Casimir bounds for spins 1/2 on a 9-site fragment of the face-centred cubic lattice

All 9 sites have spin s = 1/2. H = Σ J Sᵢ·Sⱼ over 19 bonds:
J = 1 on 1–2, 1–3, 1–4, 1–6, 2–4, 2–5, 2–6, 3–4, 3–7, 3–9, 4–5, 4–6, 4–7, 4–8, 4–9, 5–8, 6–9, 7–8, 7–9
Bound E₀, the lowest of its 512 energies, by splitting H into solvable pieces.

Bounds are rounded outwards (lower ones down, upper ones up). Gaps, the slack and its shares come from the printed numbers.

If H is a sum of pieces, E₀ is at least the sum of their lowest eigenvalues. S(A) sums the spins on the sites A, so S(A)² = Σ s(s+1) + 2Σ Sᵢ·Sⱼ. Two such spins of sizes a and b, coupled to c (written a ⊗ b → c), have S(A)·S(B) = [c(c+1) − a(a+1) − b(b+1)]/2. Images are under the 4 symmetries generated by (1 3)(2 7)(5 8)(6 9) and (1 6)(3 9).

Minimizing each bond, E₀ ≥ −19×(1/2)×(1/2 + 1) = −14.25. That would need S₄·S(1,2,3,5…9) = −8×0.75 = −6, below its minimum −2.5.

A star is a site with some of its neighbours. A linear program shares the couplings among stars:
  0.5 S₄·S(1,2,3,5…9) ≥ −0.5×(1/2)×(4 + 1) = −1.25
  0.5 S₁·S(2,3,4,6) ≥ −0.5×(1/2)×(2 + 1) = −0.75; likewise S₃·S(1,4,7,9), S₆·S(1,2,4,9) and S₉·S(3,4,6,7)
  0.5 S₂·S(1,4,5,6) ≥ −0.5×(1/2)×(2 + 1) = −0.75; likewise S₇·S(3,4,8,9)
  0.5 S₅·S(2,4,8) ≥ −0.5×(1/2)×(3/2 + 1) = −0.625; likewise S₈·S(4,5,7)
Pairs in several pieces get their full J: 2×0.5 = 1 on 1–2, 1–3, 1–4, 1–6, 2–4, 2–5, 4–5, 5–8 (and pairs equivalent by symmetry). So E₀ ≥ −1.25 − 4×0.75 − 2×0.75 − 2×0.625 = −7. No weights do better: ⟨Sᵢ·Sⱼ⟩ = −0.25 on 1–2, 1–3, 1–4, 2–6, 3–4, 3–7, 4–5, 4–6, 4–8, 4–9, 6–9, 7–9; −0.75 on 1–6, 3–9; −0.5 on 2–4, 2–5, 4–7, 5–8, 7–8 obeys all such inequalities at this energy. But it makes S(1,2,4,6)² = 3 + 2×(−4×0.25 − 0.75 − 0.5) = −1.5, below its minimum 0.

Adding triangles and tetrahedra:
  0.5 S(1,2,6)² ≥ 0.5×(1/2)×(3/2) = 0.375; likewise S(3,7,9)²
  0.5 S(1,3,4)² ≥ 0.5×(1/2)×(3/2) = 0.375; likewise S(4,6,9)²
  0.5 S(2,4,5)² ≥ 0.5×(1/2)×(3/2) = 0.375; likewise S(4,7,8)²
  S₅·S₈ ≥ −(1/2)×(1/2 + 1) = −0.75
Subtract the squares' s(s+1) terms, 9×0.75 = 6.75. So E₀ ≥ 2×0.375 + 2×0.375 + 2×0.375 − 0.75 − 6.75 = −5.25. Bicliques such as S(1,4)·S(2,3,6) gain nothing.

S(A)², S(B)² and S(A)·S(B) commute, so mixed pieces are solvable too, bonded or not:
  S₄·S(1,2,3,5…9) + (11/34) S(1,2,3,5…9)² is least at 1/2 ⊗ 1 → 1/2: (−1) + (11/34)×2 = −6/17
  −(13/34) S₅·S(1,3,6,7,9) + (13/204) S(1,3,6,7,9)² is least at 1/2 ⊗ 3/2 → 2: −(13/34)×(3/4) + (13/204)×(15/4) = −13/272 [2 images]
  −(9/34) S(1,6)·S(5,7,8) + (5/102) S(1,6)² + (3/34) S(5,7,8)² is least at 1 ⊗ 3/2 → 5/2: −(9/34)×(3/2) + (5/102)×2 + (3/34)×(15/4) = 13/408 [2 images]
  −(23/51) S₁·S(7,9) + (23/204) S(7,9)² is least at 1/2 ⊗ 1 → 3/2: −(23/51)×(1/2) + (23/204)×2 = 0 [4 images]
  −(11/34) S₂·S(7,8) + (11/136) S(7,8)² is least at 1/2 ⊗ 1 → 3/2: −(11/34)×(1/2) + (11/136)×2 = 0 [2 images]
  (5/51) S₁·S₃ ≥ −(5/51)×(1/2)×(1/2 + 1) = −5/68; likewise S₆·S₉
  −(1/17) S₁·S₇ ≥ −(1/17)×(1/2)×(1/2) = −1/68; likewise S₂·S₃, S₂·S₉ and S₆·S₇
  (1/68) S₂·S₅ ≥ −(1/68)×(1/2)×(1/2 + 1) = −3/272; likewise S₇·S₈
  −(2/17) S₂·S₈ ≥ −(2/17)×(1/2)×(1/2) = −1/34; likewise S₅·S₇
Pairs in several pieces get their full J: 11/17 + 23/102 + 13/102 = 1 on 1–2; 11/17 + 2×13/102 + 5/51 = 1 on 1–3, 1–6; 11/17 − 9/34 − 13/34 = 0 on 1–5, 1–8; 11/17 + 13/102 − 1/17 − 9/34 − 23/51 = 0 on 1–7; 11/17 + 2×13/102 − 2×23/51 = 0 on 1–9; 11/17 + 3/17 + 11/68 + 1/68 = 1 on 2–5; 11/17 − 2×11/34 = 0 on 2–7; 11/17 + 3/17 − 2/17 − 11/34 − 13/34 = 0 on 2–8; 11/17 + 2×3/17 = 1 on 5–8 (and pairs equivalent by symmetry). Subtract the squares' s(s+1) terms, (88/17)×(3/4) = 66/17. So E₀ ≥ −6/17 − 2×13/272 + 2×13/408 − 2×5/68 − 4×1/68 − 2×3/272 − 2×1/34 − 66/17 = −929/204.

Any state's mean energy bounds E₀ from above. A collinear state with 3, 4, 5, 6 down frustrates 1–2, 3–4, 4–5, 4–6, 7–8, 7–9 and gives −13×0.25 + 6×0.25 = −1.75. In a coupled state Sᵢ acts as gᵢS(A) (projection theorem), with g = 1 at first. Joining A to B adds the energy K times the product S(A)·S(B), where K = Σ J gᵢgⱼ over the bonds between them:
  Align S(1,9) to 1: g = 1/2.
  Align S(2,8) to 1: g = 1/2.
  S(1,9) with S₆, 1 ⊗ 1/2 → 1/2: product (0.75 − 2 − 0.75)/2 = −1, K = 2×1×(1/2) = 1, energy −1; g scales by (2 − 1)/0.75 = 4/3 and −1/3.
  S(1,6,9) with S₇, 1/2 ⊗ 1/2 → 1: product (2 − 0.75 − 0.75)/2 = 0.25, K = 1×(2/3) = 2/3, energy 1/6; g scales by 1/2 and 1/2.
  S(1,6,7,9) with S₃, 1 ⊗ 1/2 → 1/2: product (0.75 − 2 − 0.75)/2 = −1, K = 2×1×(1/3) + 1×(1/2) = 7/6, energy −7/6; g scales by (2 − 1)/0.75 = 4/3 and −1/3.
  S(2,8) with S₅, 1 ⊗ 1/2 → 1/2: product (0.75 − 2 − 0.75)/2 = −1, K = 2×1×(1/2) = 1, energy −1; g scales by (2 − 1)/0.75 = 4/3 and −1/3.
  S(1,3,6,7,9) with S(2,5,8), 1/2 ⊗ 1/2 → 1: product (2 − 0.75 − 0.75)/2 = 0.25, K = 1×(4/9)×(2/3) + 1×(−2/9)×(2/3) + 1×(2/3)×(2/3) = 16/27, energy 4/27; g scales by 1/2 and 1/2.
  S(1,2,3,5…9) with S₄, 1 ⊗ 1/2 → 1/2: product (0.75 − 2 − 0.75)/2 = −1, K = 2×1×(2/9) + 3×1×(1/3) + 2×1×(−1/6) + 1×(−1/9) = 1, energy −1.
So E₀ ≤ −3×1 + 1/6 − 7/6 + 4/27 = −104/27, with S = 1/2.

method | certified E₀ | relative gap to −4.1540
19 bonds | ≥ −14.2500 | 243%
+ 321 stars | ≥ −7.0000 | 69%
+ 15 triangles and tetrahedra | ≥ −5.2500 | 26%
+ 29 bicliques | ≥ −5.2500 | 26%
21 pieces as above | ≥ −4.5540 | 9.6%
best mixed pieces found (<0.1 s) | ≥ −4.4477 | 7.1%
SDP, ⟨O†O⟩ ≥ 0 for O linear in the spins (14 moments, <0.1 s) | ≥ −6.6422 | 60%
SDP, O quadratic (127 moments, <0.1 s) | ≥ −4.3718 | 5.2%
collinear | ≤ −1.7500 | 58%
coupled | ≤ −3.8518 | 7.3%
diagonalization (blocks ≤ 48, <0.1 s) | −4.1541 to −4.1540 | 0

Uncertified ⟨Sᵢ·Sⱼ⟩, averaged over images, in the ground state (coupled state in brackets): −0.151 (−0.074) on 1–2, −0.540 (−0.417) on 1–3, −0.042 (−0.042) on 1–4, −0.241 (−0.417) on 1–6, −0.302 (−0.333) on 2–4, −0.242 (−0.194) on 2–5, −0.113 (−0.083) on 4–5, −0.506 (−0.500) on 5–8. The last split's slack, −4.154 + 4.554 = 0.4, divides among its pieces by how far their means in that state (from unrounded correlations) exceed their minima:
piece | mean | minimum | share with images
−(9/34) S(1,6)·S(5,7,8) + (5/102) S(1,6)² + (3/34) S(5,7,8)² | 0.088 | 13/408 | 28%
−(23/51) S₁·S(7,9) + (23/204) S(7,9)² | 0.0213 | 0 | 21%
−(13/34) S₅·S(1,3,6,7,9) + (13/204) S(1,3,6,7,9)² | −0.020 | −13/272 | 14%
−(11/34) S₂·S(7,8) + (11/136) S(7,8)² | 0.0216 | 0 | 11%
(5/51) S₁·S₃ | −0.053 | −5/68 | 10%
−(1/17) S₁·S₇ | −0.0062 | −1/68 | 9%
(1/68) S₂·S₅ | −0.0036 | −3/272 | 4%
−(2/17) S₂·S₈ | −0.0231 | −1/34 | 3%
S₄·S(1,2,3,5…9) + (11/34) S(1,2,3,5…9)² | −6/17 | −6/17 | 0%

Diagonalization finds S = 1/2 for the ground state. It puts other total spins, led by 3/2, above −3.2092, so at least 0.9448 higher.